A massless particle in a sum of two powers: local-energy bounds for a nonlocal operator

In the continuum in three dimensions (ħ = c = 1), H = |p| + V(r), where |p| = √(−∇²) and V = r^(3/2) + 15r. Bound the lowest level E for ℓ = 0, ℓ = 1 and ℓ = 3. Gaps are relative to the kinetic energy.

Bounds are rounded outwards (lower ones down, upper ones up). Gaps come from the printed numbers.

Dividing out r^ℓ turns each sector into the radial problem in D = 3 + 2ℓ dimensions. The kernel of |p| is negative off the diagonal, so Barta's inequality survives: E ≥ inf L, with L = V + (|p|ψ)/ψ, for any positive ψ. Take ψ = z^h Q(z), with z = a²/(a² + r²), h = (D + 1)/2 and a polynomial Q. Since z^h is the Poisson kernel, |p| acts on it by a derivative in a, and further derivatives give |p|z^(h+j) = z^h Tⱼ(z)/a, with T₀ = 2hz − 1 and Tⱼ₊₁ = Tⱼ + [Tⱼ/2 − (1 − z)(hTⱼ + zTⱼ′)]/(h + j). For each number of terms, a is chosen anew and linear programs choose Q, which is rounded to integers, and interval arithmetic proves each infimum. The tables show L at a few radii, the Ritz upper bound from the same functions, and the gap between the two bounds.

For ℓ = 0, D = 3, and the recursion starts with T₀ = −1 + 4z, T₁ = −1/4 − 2z + 6z², T₂ = −1/8 − z/2 − 3z² + 8z³ and T₃ = −5/64 − z/4 − 3z²/4 − 4z³ + 10z⁴.
- a = 0.3 and Q = 1 give L = V + (−10 + 40z)/3 ≥ 7.7, tightest at r ≈ 0.39. This ψ has ⟨|p|⟩ = 5 and ⟨V⟩ ≈ 3.9650.
- a = 0.4 and Q = 5 + 4z give L = V + (−15 + 30z + 60z²)/Q ≥ 8.33, tightest at r ≈ 0 and 0.37.
- a = 0.25 and Q = 15 − 21z + 10z² give L = V + (−44 + 388z − 624z² + 320z³)/Q ≥ 8.55, tightest at r ≈ 0.15 and 0.38.
- a = 0.4 and Q = 1 + 941z − 1209z² + 570z³ give L = V + (−20745 − 226560z + 1415280z² − 1912320z³ + 912000z⁴)/(64Q) ≥ 8.64, tightest at r ≈ 0 and 0.28.
- a = 0.3 and Q = 4 + 868z − 2772z² + 3986z³ − 2822z⁴ + 799z⁵ give L ≥ 8.768, tightest at r ≈ 0.11, 0.24 and 0.48.
terms | L(0.05) | L(0.15) | L(0.3) | L(0.6) | L(1.5) | lower | upper | gap | lower bound's time
1 | 10.40 | 9.64 | 8.00 | 8.80 | 21.52 | 7.7 | 8.965 | 28% | 8 ms
2 | 8.90 | 9.06 | 8.47 | 9.45 | 21.92 | 8.33 | 8.876 | 12% | 0.1 s
3 | 9.80 | 8.58 | 8.66 | 9.53 | 21.99 | 8.55 | 8.885 | 7.5% | 0.2 s
4 | 9.11 | 8.91 | 8.65 | 9.14 | 16.27 | 8.64 | 8.812 | 3.9% | 0.2 s
6 | 8.950 | 8.798 | 8.794 | 8.899 | 15.684 | 8.768 | 8.8111 | 0.97% | 0.3 s
With up to eight terms Ritz reaches 8.8109, which leaves a gap of 0.96% of the kinetic energy, itself about 4.45.

For ℓ = 1, D = 5, and the recursion starts with T₀ = −1 + 6z, T₁ = −1/6 − 2z + 8z², T₂ = −1/16 − 3z/8 − 3z² + 10z³ and T₃ = −1/32 − 3z/20 − 3z²/5 − 4z³ + 12z⁴.
- a = 0.4 and Q = 1 give L = V + (−5 + 30z)/2 ≥ 11.17, tightest at r ≈ 0.46. This ψ has ⟨|p|⟩ = 25/4 and ⟨V⟩ ≈ 5.6673.
- a = 0.4 and Q = 3 − z give L = V + (−85 + 600z − 240z²)/(12Q) ≥ 11.38, tightest at r ≈ 0.44.
- a = 0.3 and Q = 9 − 17z + 10z² give L = V + (−815 + 10110z − 19920z² + 12000z³)/(36Q) ≥ 11.51, tightest at r ≈ 0.22 and 0.47.
- a = 0.4 and Q = 3 + 17z − 33z² + 17z³ give L = V + (−2065 − 2964z + 107904z² − 191040z³ + 97920z⁴)/(192Q) ≥ 11.67, tightest at r ≈ 0.22 and 0.49.
- a = 0.5 and Q = 1 + 438z + 2977z² − 6158z³ + 3929z⁴ − 557z⁵ give L ≥ 11.753, tightest at r ≈ 0, 0.29 and 0.55.
terms | L(0.08) | L(0.2) | L(0.4) | L(0.8) | L(2) | lower | upper | gap | lower bound's time
1 | 13.15 | 12.59 | 11.25 | 13.22 | 30.91 | 11.17 | 11.918 | 13% | 9 ms
2 | 12.26 | 12.23 | 11.42 | 13.47 | 31.08 | 11.38 | 11.907 | 8.8% | 0.1 s
3 | 16.67 | 11.58 | 11.59 | 13.31 | 30.89 | 11.51 | 11.869 | 6.0% | 0.2 s
4 | 12.72 | 11.70 | 11.75 | 13.00 | 29.90 | 11.67 | 11.820 | 2.5% | 0.2 s
6 | 12.307 | 11.881 | 11.788 | 12.213 | 21.032 | 11.753 | 11.8163 | 1.1% | 0.3 s
With up to eight terms Ritz reaches 11.8163, which leaves a gap of 1.1% of the kinetic energy, itself about 5.97.

For ℓ = 3, D = 9, and the recursion starts with T₀ = −1 + 10z, T₁ = −1/10 − 2z + 12z², T₂ = −1/40 − z/4 − 3z² + 14z³ and T₃ = −1/112 − z/14 − 3z²/7 − 4z³ + 16z⁴.
- a = 0.5 and Q = 1 give L = V + (−2 + 20z) ≥ 15.66, tightest at r ≈ 0.60. This ψ has ⟨|p|⟩ = 9 and ⟨V⟩ ≈ 7.4346.
- a = 0.6 and Q = 1 + 2z give L = V + (−2 + 10z + 40z²)/Q ≥ 15.95, tightest at r ≈ 0.57.
- a = 0.5 and Q = 10 − 15z + 7z² give L = V + (−347 + 5130z − 8040z² + 3920z³)/(20Q) ≥ 16.06, tightest at r ≈ 0.48.
- a = 0.5 and Q = 2 + 19z − 43z² + 25z³ give L = V + (−1707 − 5060z + 193920z² − 393120z³ + 224000z⁴)/(280Q) ≥ 16.17, tightest at r ≈ 0.61.
- a = 0.6 and Q = 1 − 26z + 360z² − 761z³ + 620z⁴ − 174z⁵ give L ≥ 16.264, tightest at r ≈ 0, 0.39 and 0.65.
terms | L(0.1) | L(0.3) | L(0.6) | L(1.2) | L(3) | lower | upper | gap | lower bound's time
1 | 18.76 | 17.37 | 15.66 | 20.27 | 48.74 | 15.66 | 16.435 | 9.4% | 10 ms
2 | 17.01 | 16.82 | 15.96 | 20.46 | 48.75 | 15.95 | 16.353 | 4.9% | 0.2 s
3 | 17.08 | 16.22 | 16.18 | 20.88 | 49.08 | 16.06 | 16.335 | 3.3% | 0.3 s
4 | 20.72 | 16.22 | 16.17 | 19.88 | 47.74 | 16.17 | 16.305 | 1.6% | 0.2 s
6 | 17.042 | 16.352 | 16.269 | 17.778 | 38.21 | 16.264 | 16.3007 | 0.45% | 0.3 s
With up to eight terms Ritz reaches 16.3007, which leaves a gap of 0.45% of the kinetic energy, itself about 8.24.

The step from ℓ = 0 to ℓ = 1 is between 2.94 and 3.05.